Seven strictly correlated electrons in a power-law dot

In the continuous plane, seven electrons have a density ρ ∝ (1 + r²/4)⁻⁴. Pairs at distance d repel with w = 1/d. V is the least mean repulsion of any plan, a joint distribution of the 7 positions with density ρ.

Bounds on V and on integrals are rounded outwards (lower ones down, upper ones up), and percentages come from the printed numbers unless stated otherwise. The tangent's constant term is rounded down.

For a closed-form bound, project each position stereographically to a unit vector X in three dimensions, with r = 0.89 on the equator. Then 1/d = cc′/|X − X′| for c² = 1.78/(0.7921 + r²). By its tangent in |X − X′|² near 1.55², 1/|X − X′| is at least 0.6991 + 0.2685 X·X′. The pair sums are squares of Σc and ΣcX less self-terms, and a mean square is at least the squared mean. With ∫ρc ≥ 6.848, ∫ρc² ≤ 7.318 and |∫ρcX| ≥ 0.56, this gives V ≥ ½[0.6991(6.848² − 7.318) + 0.2685(0.56² − 7.318)] ≥ 12.8.

Upper bounds. The mean number N(r) within r is 1, 2, … at r = 0.459, 0.689, 0.906, 1.14, 1.44, 1.91. Cut ρ into 1400 thin annuli of equal weight, deal them into 200 equally likely configurations, optimize each one's angles and rotate it at random. Placing electrons at N(r) = t, 1 + t, 2 + t, … for 0 < t < 1 gives V ≤ 13.6912, the zigzag t, 2 − t, 2 + t, 4 − t, 4 + t, … gives 13.5989, and annealing the deal gives 13.5692 (4 s).

Lower bounds. Suppose w ≥ g = u(r) + u(r′) + Σ_{l≤L} K_l(r, r′) cos lθ at all radii and mutual angles θ, where each kernel K_l is positive semidefinite. Summed over all pairs and self-pairs, its term is a sum of squared multipole moments, which average at least those of ρ (zero for l > 0). So V ≥ 6∫ρu + ½∬ρρK₀ − ½Σ∫ρK_l(r, r). A semidefinite program finds g in 18 radial splines, and interval arithmetic checks it everywhere, lowering it slightly where needed. Gaps to the best plan are relative to its repulsion:
L | unknowns | V ≥ | gap | time | g at r = r′ = 1
0 | 171 | 10.6812 | 21% | 5 s | 0.500
1 | 342 | 12.9535 | 4.5% | 10 s | 0.698 + 0.261 cos θ
2 | 513 | 13.4574 | 0.82% | 14 s | 0.801 + 0.400 cos θ + 0.099 cos 2θ
3 | 684 | 13.5412 | 0.21% | 13 s | 0.850 + 0.470 cos θ + 0.148 cos 2θ + 0.032 cos 3θ
4 | 855 | 13.5415 | 0.20% | 11 s | 0.851 + 0.471 cos θ + 0.149 cos 2θ + 0.032 cos 3θ
Terms of g under 0.0005 in size are left out.

So 13.5415 ≤ V ≤ 13.5692. What follows is uncertified. In the best plan, multipole fluctuations account for 4% of the unrounded gap (l = 0), 38% (l = 1) and 3% (l = 2). The rest is any other l, w − g on the plan's pairs, and discretization.

The bound's derivative approximates the Kantorovich potential v = δV/δρ; a trap −v would balance the repulsion. The last three columns are averages over the best plan, for an electron at r and for the count within r:
r | N(r) | ρ | v − v(3) | r² × outward force | distance to nearest neighbour | count's variance
0.2 | 0.21 | 1.6 | 4.36 | 0.05 | 0.89 | 0.16
0.35 | 0.61 | 1.5 | 4.16 | 0.21 | 0.89 | 0.24
0.52 | 1.25 | 1.3 | 3.83 | 0.62 | 0.86 | 0.18
0.66 | 1.87 | 1.1 | 3.51 | 1.09 | 0.88 | 0.46
0.8 | 2.52 | 0.92 | 3.16 | 1.63 | 0.91 | 0.41
0.95 | 3.20 | 0.74 | 2.79 | 2.22 | 0.98 | 0.17
1.1 | 3.83 | 0.58 | 2.44 | 2.76 | 1.0 | 0.34
1.3 | 4.57 | 0.41 | 2.00 | 3.39 | 1.1 | 0.56
1.5 | 5.16 | 0.28 | 1.62 | 3.90 | 1.3 | 0.51
1.8 | 5.82 | 0.16 | 1.14 | 4.50 | 1.5 | 0.15
2.3 | 6.44 | 0.057 | 0.552 | 5.12 | 1.8 | 0.25
3 | 6.80 | 0.015 | 0 | 5.62 | 2.4 | 0.16

How closely the rounded series for g follow w at r = r′ = 1:
θ | w | L = 1 | L = 2 | L = 4
15° | 3.831 | 0.950 | 1.273 | 1.458
30° | 1.932 | 0.924 | 1.197 | 1.333
45° | 1.307 | 0.883 | 1.084 | 1.161
60° | 1.000 | 0.829 | 0.952 | 0.980
75° | 0.821 | 0.766 | 0.819 | 0.821
90° | 0.707 | 0.698 | 0.702 | 0.702
105° | 0.630 | 0.630 | 0.612 | 0.623
120° | 0.577 | 0.568 | 0.552 | 0.573
150° | 0.518 | 0.472 | 0.504 | 0.518
180° | 0.500 | 0.437 | 0.500 | 0.497

Each program's dual is a relaxed pair distribution. In any plan 7 + 2⟨Σ_{i<j} cos lθ⟩ is a mean square, but these distributions need to keep it nonnegative only for l ≤ L:
l | L = 1 | L = 2 | L = 4 | plan
1 | 0.5 | 0.02 | 0.1 | 0.04
2 | −29 | 2.3 | 1.7 | 2.6
3 | 23 | −15 | 2.4 | 0.5
4 | 32 | 27 | 1.8 | 4
5 | −13 | −1.6 | 22 | 20
6 | −2.9 | 15 | −0.7 | 6

Some of the plan's configurations, as radii and angles from the outermost, with their repulsion before rounding:
3.5 at 0°, 1.2 at 154°, 1.2 at 225°, 0.98 at 84°, 0.90 at 294°, 0.76 at 10°, 0.14 at 181°: repulsion 13.5
2.7 at 0°, 1.4 at 152°, 1.3 at 225°, 0.95 at 84°, 0.85 at 291°, 0.64 at 10°, 0.24 at 181°: repulsion 13.6
2.4 at 0°, 1.6 at 157°, 1.4 at 232°, 0.98 at 91°, 0.77 at 296°, 0.58 at 19°, 0.32 at 181°: repulsion 13.6
2.1 at 0°, 1.7 at 142°, 1.6 at 220°, 0.87 at 80°, 0.85 at 281°, 0.49 at 1°, 0.38 at 180°: repulsion 13.6
2.1 at 0°, 1.8 at 177°, 1.3 at 288°, 1.2 at 71°, 0.57 at 229°, 0.54 at 130°, 0.43 at 357°: repulsion 13.5